Free energy of a lattice gas with plaquette interactions

Each site of the infinite square lattice is empty (0) or occupied (1). Every 2×2 block has Boltzmann weight 2 with one particle; 1 with just an adjacent pair, just a diagonal pair or four particles; and is otherwise forbidden. Bound κ = lim Z^(1/N), where Z sums these weights on a rectangle of N sites with free boundaries. The free energy per site is −kT ln κ.

Bounds are rounded outwards (lower ones down, upper ones up), and the gaps between them come from the printed numbers.

Let λₙ and μₙ be the growth factors of Z per row on an open strip and on a cylinder, with rows of n sites. Building Z column by column instead uses a matrix S that is symmetric, because the weights are mirror symmetric. Rayleigh's principle for S, with half of a strip as trial vector, gives κ^(n−m) ≥ λₙ/λₘ for odd m < n, and tr Sⁿ gives κⁿ ≤ μₙ for even n (Calkin–Wilf).

Each growth factor is the top eigenvalue of a transfer matrix T. Rows equivalent under spatial symmetry form one class, as do those joined by a slash, which continue alike. Entry (i, j) sums the weights of all rows of class j that can follow one of class i. Rows that are forbidden, or that nothing can follow, are left out.

Strip of 1, on 0, 1: T = [1 1; 1 1], so λ₁ = 2.
Strip of 2, on 00, 01, 11: T = [0 4 1; 2 2 0; 1 0 1] has the characteristic factor x³ − 3x² − 7x + 10, so λ₂ ≈ 4.1110.
Cylinder of 2, joined both ways round, on 00, 01, 11: T = [0 8 1; 4 2 0; 1 0 1] has the characteristic factor x³ − 3x² − 31x + 34, so μ₂ ≈ 6.8162.
Strip of 3, on 000, 001, 010/101, 011, 111: T = [0 0 8 4 1; 0 4 4 1 0; 4 4 2 0 0; 2 1 0 1 0; 1 0 0 0 1] maps (50, 40, 49, 17, 6) to (466, 373, 458, 157, 56), so 157/17 ≤ λ₃ ≤ 458/49. Numerically, λ₃ ≈ 9.3288.
Cylinder of 3, on 000, 001, 011, 111: T = [0 0 12 1; 0 8 1 0; 4 1 1 0; 1 0 0 1] maps (30, 39, 21, 4) to (256, 333, 180, 34), so 34/4 ≤ μ₃ ≤ 180/21. Numerically, μ₃ ≈ 8.5441.
Strip of 4, on 0000, 0001, 0010, 0011, 0101, 0110, 0111, 1001, 1011, 1111: T = [0 0 0 0 16 4 4 0 8 1; 0 0 8 4 8 2 1 0 2 0; 0 8 4 2 4 0 0 4 1 0; 0 4 2 1 0 0 0 0 2 0; 8 8 4 0 2 0 0 2 0 0; 4 4 0 0 0 1 0 1 0 0; 2 1 0 0 0 0 1 0 0 0; 0 0 8 0 4 1 0 0 0 0; 4 2 1 2 0 0 0 0 1 0; 1 0 0 0 0 0 0 0 0 1] maps (99, 81, 79, 28, 98, 39, 14, 51, 35, 5) to (2065, 1690, 1651, 580, 2054, 810, 293, 1063, 728, 104), so 580/28 ≤ λ₄ ≤ 2054/98. Numerically, λ₄ ≈ 20.890.
Cylinder of 4, on 0000, 0001, 0011, 0101, 0111, 1111: T = [0 0 0 32 16 1; 0 16 8 8 1 0; 0 8 1 0 0 0; 16 16 0 2 0 0; 4 1 0 0 1 0; 1 0 0 0 0 1] maps (207, 119, 32, 182, 32, 7) to (6343, 3648, 984, 5580, 979, 214), so 214/7 ≤ μ₄ ≤ 984/32. Numerically, μ₄ ≈ 30.655.
Cylinder of 6, on 000000, 000001, 000011, 000101, 000111, 001001, 001011, 001111, 010101, 010111, 011011, 011111, 111111: T = [0 0 0 0 0 0 0 0 128 96 48 24 1; 0 0 0 64 16 0 64 8 32 12 4 1 0; 0 0 16 32 8 0 8 1 0 0 4 0 0; 0 64 32 48 4 16 16 0 8 1 0 0 0; 0 16 8 4 1 0 0 0 0 4 0 0 0; 0 0 0 32 0 32 16 0 8 0 1 0 0; 0 32 4 8 0 4 5 0 0 0 0 0 0; 0 8 1 0 0 0 0 0 0 0 0 0 0; 64 96 0 24 0 12 0 0 2 0 0 0 0; 16 12 0 1 4 0 0 0 0 1 0 0 0; 16 8 8 0 0 1 0 0 0 0 1 0 0; 4 1 0 0 0 0 0 0 0 0 0 1 0; 1 0 0 0 0 0 0 0 0 0 0 0 1], so μ₆ ≈ 145.53.

Each eigenvalue lies between a Rayleigh quotient and the largest ratio (Tv)ᵢ/vᵢ of a positive vector (Collatz–Wielandt), and what follows uses those enclosures unrounded, or the exact values. The table skips some odd n, takes the best m, and gives the least gap so far in ln κ over the estimated entropy, Δ ≈ 0.30 per site.
n | m | κ ≥ | κ ≤ | gap/Δ | time
2 | 1 | 2.0555 | 2.6108 | 80% | <0.01 s
3 | 1 | 2.1597 | – | 63% | <0.01 s
4 | 3 | 2.2393 | 2.3531 | 17% | <0.01 s
5 | 3 | 2.2546 | – | 14% | <0.01 s
6 | 3 | 2.2515 | 2.2935 | 5.7% | <0.01 s
8 | 3 | 2.2538 | 2.2728 | 2.7% | <0.01 s
10 | 5 | 2.2549 | 2.2644 | 1.4% | 0.02 s
12 | 5 | 2.2555 | 2.2606 | 0.75% | 0.06 s
14 | 7 | 2.2558 | 2.2588 | 0.44% | 0.2 s
15 | 13 | 2.2564 | – | 0.35% | 0.1 s
16 | 9 | 2.2561 | 2.2578 | 0.21% | 0.7 s

Parity matters here: λ₃/λ₂ = 2.269 exceeds κ and μ₃^(1/3) = 2.044 is below κ. The trial vector may also weight the states 0, 1 along each side of the strip: (2, 1) lifts √(λ₃/λ₁) from 2.1597 to 2.2338, and (5, 4) lifts √(λ₅/λ₃) from 2.2546 to 2.2558.

Altogether 2.2564 ≤ κ ≤ 2.2578, so 0.81377 ≤ ln κ ≤ 0.81440. With all weights raised to the powers 1 ∓ 0.1, μ₁₆ gives κ ≤ 2.1469 and κ ≤ 2.3790. As ln κ is convex in that power, chords to κ ≥ 2.2564 bound its slope, the mean log weight per site: 0.497 ≤ ⟨ln w⟩ ≤ 0.530. So the entropy has 0.283 ≤ ln κ − ⟨ln w⟩ ≤ 0.318.